Temple and Schur bounds for Mn₄Fe as a cubane with a dangling site

Sites 1, 2, 3, 5 are Mn³⁺ (s = 2); site 4 is Fe³⁺ (s = 5/2). H = Σ J Sᵢ·Sⱼ over 7 bonds (model values, cm⁻¹):
J = 22 on 4–5
J = 11 on 1–4
J = 10 on 1–2, 1–3, 2–4, 3–4
J = 4 on 2–3
Bound E(S), the lowest energy of total spin S, and find the ground state's spin.

Bounds are rounded outwards (lower ones down, upper ones up), and the squared elements w and the terms of Schur's sum are rounded up. Errors and differences come from the printed numbers.

With S(…) summing spins, H is H₀ = 4 S₂·S₃ + 10 S₁·S(2,3) + 10 S(1,2,3,5)·S₄ plus V = S₁·S₄ + 12 S₄·S₅. If S(2,3), S(1,2,3) and S(1,2,3,5) have spins a, b and c, H₀ has Kambe's levels ε = −3 a(a+1) + 5 b(b+1) − 5 c(c+1) + 5 S(S+1) − 97.75. Piece by piece,
  S₄·S(1,5) ≥ −(5/2)×(4 + 1) = −12.5
  11 S₄·S₅ ≥ −11×2×(5/2 + 1) = −77
Pairs in several pieces get their full J: 11 + 1 = 12 on 4–5. So V ≥ −12.5 − 77 = −89.5.

By Weyl, a sector's nth level is at least its nth ε − 89.5; ρ is this bound for n = 2. Its first Kambe state has ⟨H⟩ = η ≥ E, where each bond of V adds J × projection factors × the dot product of the groups it joins. V's squared elements w to other states follow from 6j symbols, and only nonzero ones are listed. Temple gives E ≥ η − Σw/(ρ − η) if η < ρ. The Schur complement gives E ≥ L if L < ρ and Σ w/(ε − 89.5 − L) ≤ η − L.

S = 3/2, 60 multiplets: (a, b, c) = (4, 2, 4) at ε = −209, (3, 2, 4) at −185, (4, 3, 4) at −179, (4, 2, 3) at −169, …
  η = −209 + 1×(−1/3)×(−25/2) + 12×(1/2)×(−25/2) = −1679/6, between −279.8334 and −279.8333, and ρ = −274.5.
  To (4, 3, 4) at −179: w < 3.1002
  To (4, 2, 3) at −169: w = (2×1 + 3×12)²×15/112 < 193.4
  To (4, 3, 3) at −139: w < 0.031888
  Temple: E ≥ −279.8334 − 196.532088/5.3333 ≥ −316.69, worse than Weyl's −298.5.
  Schur: L = −286.83 works, as 3.1002/18.33 + 193.4/28.33 + 0.031888/58.33 ≤ 0.1692 + 6.8267 + 0.0006 = 6.9965 ≤ 6.9966.

S = 5/2, 75 multiplets: (a, b, c) = (4, 3, 5) at ε = −204, (4, 2, 4) at −184, (3, 3, 5) at −180, (4, 4, 5) at −164, …
  η = −204 + 1×(−1/20)×(−15) + 12×(2/5)×(−15) = −275.25, and ρ = −273.5.
  To (4, 2, 4) at −184: w < 3.638
  To (4, 4, 5) at −164: w = 33/16 = 2.0625
  To (4, 3, 4) at −154: w = (1 + 12×12)²×11/864 < 267.7
  To (4, 4, 4) at −114: w < 0.01637
  Temple: E ≥ −275.25 − 273.41687/1.75 ≥ −431.49, worse than Weyl's −293.5.
  Schur: L = −282.58 works, as 3.638/9.08 + 2.0625/29.08 + 267.7/39.08 + 0.01637/79.08 ≤ 0.401 + 0.071 + 6.851 + 0.001 = 7.324 ≤ 7.33.

S = 7/2, 76 multiplets: (a, b, c) = (4, 4, 6) at ε = −189, (4, 3, 5) at −169, (3, 4, 6) at −165, (4, 2, 4) at −149, …
  η = −189 + 1×(1/10)×(−35/2) + 12×(1/3)×(−35/2) = −260.75, and ρ = −258.5.
  To (4, 3, 5) at −169: w < 4.7396
  To (4, 5, 6) at −139: w < 1.1137
  To (4, 4, 5) at −129: w = (3×1 − 20×12)²×91/15840 < 322.69
  To (4, 5, 5) at −79: w < 0.0067494
  Temple: E ≥ −260.75 − 328.5500494/2.25 ≥ −406.78, worse than Weyl's −278.5.
  Schur: L = −267.83 works, as 4.7396/9.33 + 1.1137/39.33 + 322.69/49.33 + 0.0067494/99.33 ≤ 0.508 + 0.0284 + 6.5415 + 0.0001 = 7.078 ≤ 7.08.

Diagonalization certifies −283.131 ≤ E(3/2) ≤ −283.130. Errors from that upper end, relative to η − E ≈ −279.8333 + 283.13 = 3.2967, with Schur and Ritz keeping the lowest Kambe states exactly:
  Weyl: ≥ −298.5 (466%)
  Temple: ≥ −316.69 (1018%)
  1 to 2 states: ≥ −286.83 (112%), ≤ −279.8333 (100%)
  3 states: ≥ −286.80 (111%), ≤ −279.89 (98.3%)
  5 to 9 states: ≥ −283.43 (9.1%), ≤ −282.86 (8.2%)
  17 states: ≥ −283.147 (0.52%), ≤ −283.114 (0.49%)
Second-order perturbation theory, −279.8333 − 3.1002/30 − 193.4/40 − 0.031888/70 ≈ −284.77, is too low by 50% of η − E.

For other spins Weyl gives E(1/2) ≥ −273.5 from (4, 2, 3), E(9/2) ≥ −253.5 from (4, 5, 7), E(11/2) ≥ −218.5 from (4, 6, 8), and no less for the rest. So S = 3/2 is lowest, by between −282.58 + 283.13 = 0.55 and −275.25 + 283.131 = 7.881 cm⁻¹.